A lower bound from overlapping impurity models for an open chain of 16 sites in the Hubbard model

The 16 sites have one orbital each, and the 15 bonds are 1–2–…–16. The Hamiltonian is H = −t Σ hᵢⱼ + U Σ nᵢ↑nᵢ↓, where hᵢⱼ = Σσ (c†ᵢσ cⱼσ + h.c.) hops along a bond. Here t = 1 and U = 2, so energies are in units of t.

We bound E₀, the lowest energy of this finite lattice model with 14 electrons, by writing H as small impurity models plus free electrons.

Bounds are rounded outwards (lower ones down, upper ones up). Gaps and their percentages come from the printed numbers.

The one-electron levels are ±1.966, ±1.865, ±1.700, ±1.478, ±1.205, ±0.891, ±0.547 and ±0.185, so 14 free electrons close a shell below a gap of 0.362. The best determinant found, which breaks spin symmetry with |n↑ − n↓| up to 0.39, gives −13.178 and a matrix-product state of bond dimension 320 gives E₀ ≤ −14.240. The difference, 1.062, serves as the correlation energy.

Let P be the spin-summed density matrix of free electrons at a temperature τ. For τ = 0.7, the best of seven tried for single sites, the chemical potential is −0.33 and the occupations, each rounded from its full value, are 1.82, 1.80, 1.75, 1.67, 1.55, 1.38, 1.15, 0.89, 0.65, 0.44, 0.30, 0.20, 0.14, 0.10, 0.08 and 0.07. In P, site i is tied to just one other orbital, its bath fᵢ ∝ Σ Pᵢⱼcⱼ over j ≠ i. Since 2n↑n↓ = (n − 1)² + (n − 1), we take from H, for each site, the two-orbital piece (nᵢ − 1)² − vΣσ(c†ᵢσfᵢσ + h.c.) + a(nᵢ − 1) + b(Σσ f†ᵢσfᵢσ − 1), with fᵢ normalized. What remains has no interaction, and the lowest energies of all the parts add up to a lower bound, although the fᵢ overlap. A piece's lowest energy is taken over all electron numbers. Below, fᵢ is row i of 100P, rounded and without its smallest entries, for the first of the equivalent sites; v, a and b are tuned; and the slack is the piece's mean in the symmetry-averaged trial state less its bound.

sites | fᵢ ∝ | v | a | b | energy ≥ | slack
1, 16 | 54c₂ − 6c₄ + 5c₃ | 0.37 | 0.74 | 0.24 | −0.4366 | 0.076
2, 15 | 54c₁ + 48c₃ − 5c₅ + 4c₄ | 0.62 | 0.59 | 0.35 | −0.8469 | 0.062
3, 14 | 49c₄ + 48c₂ + 5c₁ − 5c₆ + 4c₅ | 0.5 | 0.73 | 0.36 | −0.6418 | 0.083
4, 13 | 49c₃ + 49c₅ − 6c₁ − 5c₇ + 4c₂ + 4c₆ | 0.5 | 0.7 | 0.37 | −0.6369 | 0.086
5, 12 | 49c₄ + 49c₆ − 5c₂ − 5c₈ + 4c₃ + 4c₇ | 0.51 | 0.72 | 0.38 | −0.6575 | 0.065
6, 11 | 49c₅ + 49c₇ − 5c₃ − 5c₉ + 4c₄ + 4c₈ | 0.52 | 0.72 | 0.39 | −0.6736 | 0.089
7, 10 | 49c₆ + 49c₈ − 5c₄ − 5c₁₀ + 4c₅ + 4c₉ | 0.49 | 0.69 | 0.36 | −0.6190 | 0.072
8, 9 | 49c₇ + 49c₉ − 5c₅ − 5c₁₁ + 4c₆ + 4c₁₀ | 0.5 | 0.7 | 0.37 | −0.6369 | 0.082

The 16 pieces add up to at least −10.2984. H's one-body matrix less theirs has eigenvalues e = −1.9835, −1.8610, −1.6706, −1.4472, −1.2277, −1.0385, −0.9107, −0.9068, −0.9010, −0.8752, −0.8536, −0.8390, −0.7838, −0.6316, −0.5044 and −0.3854, and the remainder is Σ e(n − 1) over those orbitals, plus (U/2)(14 − 16) = −2. With 14 electrons Σ e(n − 1) is at least −3.459, so E₀ ≥ −2 − 3.459 − 10.2984 = −15.7574. The 16 pieces' slacks add up to 1.230, which is 81% of the 1.5174 between this and the upper bound. The pieces take so much hopping that the gap at the Fermi level shrinks from 0.362 to almost nothing in the remainder.

With P unrounded, τ sets how far the baths reach. A piece can also be a bond with its baths (orthogonalized to it and each other), any one-body terms and tuned shares of U. Each bound is found and verified in about 0.2 s for sites and 0.7 s for bonds, and gaps are shares of the correlation energy.

τ | neighbours' share of Σ Pᵢⱼ², i ≠ j | E₀ ≥ from 16 sites | gap | E₀ ≥ from 15 bonds | gap
0.1 | 85% | −16.463 | 209% | −15.258 | 96%
0.2 | 89% | −16.125 | 177% | −15.174 | 88%
0.3 | 92% | −15.939 | 160% | −15.022 | 74%
0.5 | 96% | −15.755 | 143% | −14.833 | 56%
0.7 | 98% | −15.724 | 140% | −14.793 | 52%
1 | 99% | −15.764 | 144% | −14.855 | 58%
2 | 99.9% | −15.872 | 154% | −14.958 | 68%

At τ = 0.7, the 14 connected triples with their baths (up to six orbitals, 20 s) give E₀ ≥ −14.523, a gap of 27%. Without baths, the bounds and gaps are −19.308 (477%) for sites, −17.494 (306%) for bonds, −15.496 (118%) for triples and −14.940 (66%) for connected sets of four. At best, −14.523 ≤ E₀ ≤ −14.240. At other U, the best of those temperatures give:

U | best determinant | E₀ ≤ | τ | E₀ ≥ from sites | gap | τ | E₀ ≥ from bonds | gap
0.5 | −17.764 | −17.834 | 0.1 | −18.103 | 384% | 0.1 | −17.943 | 156%
1 | −16.226 | −16.503 | 0.3 | −17.220 | 259% | 0.3 | −16.791 | 104%
4 | −8.712 | −11.094 | 1 | −13.742 | 111% | 1 | −12.115 | 43%
8 | −5.606 | −8.066 | 2 | −11.997 | 160% | 1 | −9.617 | 63%